Anisotropic two-mode Rabi model: bounds on ⟨b†b⟩

A doublet (σz = ±1, σ₊ = σ₋† = |↑⟩⟨↓|) couples to untruncated oscillators a and b. In units of a's quantum,
H = a†a + b†b + 1.5σz + 0.25(abσ₊ + a†b†σ₋) + 0.4(a†b†σ₊ + abσ₋).
Enclose ⟨b†b⟩ in the lowest of the states that H connects to |0,0,↑⟩ (no quanta in a, none in b).

Bounds are rounded outwards (lower ones down, upper ones up), and pivots are rounded down. Widths come from the printed numbers.

abσ₋ annihilates |0,0,↑⟩, and a†b†σ₋ and a†b†σ₊ alternately generate |0,0,↑⟩, |1,1,↓⟩, |2,2,↑⟩, |3,3,↓⟩, |4,4,↑⟩, …. In this chain d(n) = ⟨n|H|n⟩ and β(n) = ⟨n−1|H|n⟩², counting sites from 0.
|2j,2j,↑⟩: d(2j) = 2j + 2j + 1.5 = 4j + 1.5, β(2j) = 0.16(2j)².
|2j+1,2j+1,↓⟩: d(2j+1) = (2j+1) + (2j+1) − 1.5 = 4j + 0.5, β(2j+1) = 0.0625(2j+1)².
Thus d = 1.5, 0.5, 5.5, 4.5, 9.5, 8.5, 13.5, 12.5, … and β = 0, 0.0625, 0.64, 0.5625, 2.56, 1.5625, 5.76, 3.0625, ….

The lowest state is a trial state for H + εb†b, whose lowest level therefore obeys E(ε) ≤ E(0) + ε⟨b†b⟩. So E(0) is needed from above, and E(±ε) from below. The state ψ = (42, −200, 32, −6, 1) has Σψ² = 42825 and Σdψ² = 2646 + 20000 + 5632 + 162 + 9.5 = 28449.5, and the links subtract 2(8400√0.0625 + 6400√0.64 + 192√0.5625 + 6√2.56) ≥ 14747.2, so ⟨H⟩ ≤ (28449.5 − 14747.2)/42825 ≤ 0.32. Its own value of b†b, (40000 + 2048 + 108 + 4)/42825 ≈ 0.984, is no bound.

For ε = 0.05, d(2j) = 4.1j + 1.5 and d(2j+1) = 4.1j + 0.55. For any weight q > 0, a link can lower the energy by at most qψ(n)² + (β/q)ψ(n−1)², by a completed square. So H ≥ diag R, with R(n) = d(n) − q(n) − β(n+1)/q(n+1) and q(0) = 0. The weights q(2j) = 1.6(2j) and q(2j+1) = 1.25(2j+1) give
R(2j) = 4.1j + 1.5 − 1.6(2j) − 0.05(2j+1) = 0.8j + 1.45,
R(2j+1) = 4.1j + 0.55 − 1.25(2j+1) − 0.1(2j+2) = 1.4j − 0.9.
Beyond site 4, R(n) ≥ R(5) = 1.9 ≥ x = 0.3689, so there the pivots of H − x, eliminated inwards by p(n) = d(n) − x − β(n+1)/p(n+1), are at least q(n). From q(5) = 6.25, rounding down:
p(4): 9.3311 − 1.5625/6.25 → 9.0811
p(3): 4.2811 − 2.56/9.0811 → 3.9991
p(2): 5.2311 − 0.5625/3.9991 → 5.0904
p(1): 0.1811 − 0.64/5.0904 → 0.0553
p(0): 1.1311 − 0.0625/0.0553 → 0.0009
All are positive, so E(0.05) ≥ 0.3689.

For ε = −0.05, d(2j) = 3.9j + 1.5 and d(2j+1) = 3.9j + 0.45. The same q gives R(2j) = 0.6j + 1.45 and R(2j+1) = 1.2j − 1. Beyond site 4, R(n) ≥ R(5) = 1.4 ≥ x = 0.2706, and from q(5) = 6.25:
p(4): 9.0294 − 1.5625/6.25 → 8.7794
p(3): 4.0794 − 2.56/8.7794 → 3.7878
p(2): 5.1294 − 0.5625/3.7878 → 4.9808
p(1): 0.1794 − 0.64/4.9808 → 0.0509
p(0): 1.2294 − 0.0625/0.0509 → 0.0015
So E(−0.05) ≥ 0.2706.

Hence ⟨b†b⟩ ≥ (0.3689 − 0.32)/0.05 = 0.978 and ⟨b†b⟩ ≤ (0.32 − 0.2706)/0.05 = 0.988. With more digits in the energies, and ⟨b†b⟩ ≈ 0.983 as the scale:
last site kept | ε | lower | upper | width/⟨b†b⟩
2 | ±0.1 | 0.94 | 2.74 | 1.8
2 | ±0.01 | 0.63 | 1.33 | 0.71
2 | ±0.001 | −2.47 | 4.43 | 7.0
4 | ±0.1 | 0.9790 | 0.9875 | 0.0086
4 | ±0.01 | 0.9824 | 0.9846 | 0.0022
4 | ±0.001 | 0.976 | 0.991 | 0.015
7 | ±0.1 | 0.9791 | 0.9874 | 0.0084
7 | ±0.01 | 0.98308 | 0.98391 | 8.4e-4
7 | ±0.001 | 0.983452 | 0.983536 | 8.5e-5

The curvature −E″(0) ≈ 0.082 adds about 0.082|ε| to the width at small ε, while errors in the energies are divided by |ε|. From the row with last site 7 and ε = ±0.001, 0.983452 ≤ ⟨b†b⟩ ≤ 0.983536.